Three different atoms in a one-dimensional trap

Atoms A, B and C of masses 6, 3 and 1 move on a continuous line, each in a harmonic trap with ħ = ω = 1. Pairs repel by gδ(x − x′), with g(AB) = 3, g(AC) = 10 and g(BC) = 1. E is the lowest level of odd parity of the internal motion, without the centre of mass's ½.

Bounds are rounded outwards (lower ones down, upper ones up). Gaps come from the printed numbers.

In mass-scaled coordinates this is a plane oscillator, where a pair of reduced mass μ makes a δ line of strength γ = g√μ: 3√2 = 4.2426 for AB, 10√(6/7) = 9.2582 for AC and 1√(3/4) = 0.86603 for BC. Each ordering fills a wedge of angle φ, with cos²φ = 2 × (6/7)/6² = 1/21 (77.40°) for BAC, cos²φ = 2 × (3/4)/3² = 1/6 (65.91°) for ABC and cos²φ = (6/7) × (3/4)/1² = 9/14 (36.70°) for ACB. Free levels are 2, 2, 4, 4, 4, 4, 6, 6, …, and hard cores on all three pairs give 1 + 180°/77.40° in BAC, so 2 ≤ E ≤ 3.326.

In the free states with (1, 0) and (0, 1) quanta along and across AB, √π V = 4.2426 × [[1, 0], [0, 0]] + 9.2582 × [[1/21, 0.2130], [0.2130, 20/21]] + 0.86603 × [[1/6, −0.3727], [−0.3727, 5/6]] ≈ [[4.828, 1.649], [1.649, 9.539]], with eigenvalues 4.308 and 10.059, so first order estimates 2 + 4.308/√π = 4.431, beyond even the hard-core value.

Weinstein weakens each line by letting it act on only n Hermite modes. With G their free resolvent, each negative eigenvalue of 1/γ + G(ε) is a level lifted above ε. Take ε = 2.92 and the mode x exp(−x²/2), which leaves 1.42 for the motion across. On one line G = Γ(−0.46)/2Γ(0.04) = −0.0731. Between lines whose directions differ by θ, √π G = Σⱼ C(2j, j) 4⁻ʲ cos²ʲ⁻¹θ (cos²θ − 2j sin²θ)/(2j + 2 − ε):
AB and AC, θ = 77.40°: √(1/21) × [−1/0.92 − (13/14)/1.08 − (79/1176)/3.08 − (85/21168)/5.08 − 0.000224/7.08 + …], so the whole series gives G = −0.2425
AB and BC, θ = 65.91°: √(1/6) × [−1/0.92 − (3/4)/1.08 − (19/96)/3.08 − (145/3456)/5.08 − 0.00823/7.08 + …], so G = −0.4273
AC and BC, θ = 180° − 36.70°: −√(9/14) × [−1/0.92 − (1/28)/1.08 − (297/1568)/3.08 − (1215/6272)/5.08 − 0.161/7.08 + …], so G = 0.5776.
On AB, AC and BC, 1/γ + G = [[0.2357 − 0.0731, −0.2425, −0.4273], [−0.2425, 0.1080 − 0.0731, 0.5776], [−0.4273, 0.5776, 1.1547 − 0.0731]], with eigenvalues −0.231, −0.0046 and 1.51. Of two free levels under 2.92, none can stay, so E ≥ 2.92. At 2.97, [[0.209, −0.241, −0.422], [−0.241, 0.081, 0.554], [−0.422, 0.554, 1.128]] lifts one of two, too few.

Rayleigh–Ritz with polynomials in each wedge's polar coordinates gives upper bounds. Gaps are relative to the shift from 2, about 0.941.
n | trial functions | lower | upper | gap | time
1 | 6 | 2.92 | 3.21 | 31% | 0.11 s
2 | 18 | 2.9391 | 2.9436 | 0.48% | 0.13 s
4 | 60 | 2.94054 | 2.94079 | 0.027% | 0.16 s
8 | 126 | 2.940735 | 2.940774 | 0.0041% | 0.25 s
16 | 270 | 2.9407664 | 2.9407733 | 0.00073% | 0.56 s
32 | 432 | 2.9407719 | 2.9407733 | 0.00015% | 1.4 s
So 2.9407719 ≤ E ≤ 2.9407733. Eight modes give 2.100 without AB (whose trial ⟨V⟩ is 0.209), 2.253 without AC (whose trial ⟨V⟩ is 0.0002) and 2.605 without BC (whose trial ⟨V⟩ is 0.174).

The same methods enclose the other low levels of this symmetry.
level | free | bounds (lower at n = 8) | all cores hard
second | 2 | [3.156288, 3.156321] | 1 + 180°/65.91° ≈ 3.731 in ABC
third | 4 | [4.627933, 4.627940] | 3 + 180°/77.40° ≈ 5.326 in BAC
fourth | 4 | [4.87082, 4.87096] | 1 + 360°/77.40° ≈ 5.651 in BAC
fifth | 4 | [5.12622, 5.12635] | 3 + 180°/65.91° ≈ 5.731 in ABC
sixth | 4 | [5.324796, 5.324799] | 1 + 180°/36.70° ≈ 5.905 in ACB

Scaling all couplings:
g(AB), g(AC), g(BC) | lower at n = 16 | upper
0.3, 1, 0.1 | 2.2099192 | 2.2099194
1.5, 5, 0.5 | 2.6727487 | 2.6727518
6, 20, 2 | 3.1680546 | 3.1680635
30, 100, 10 | 3.3016054 | 3.3016144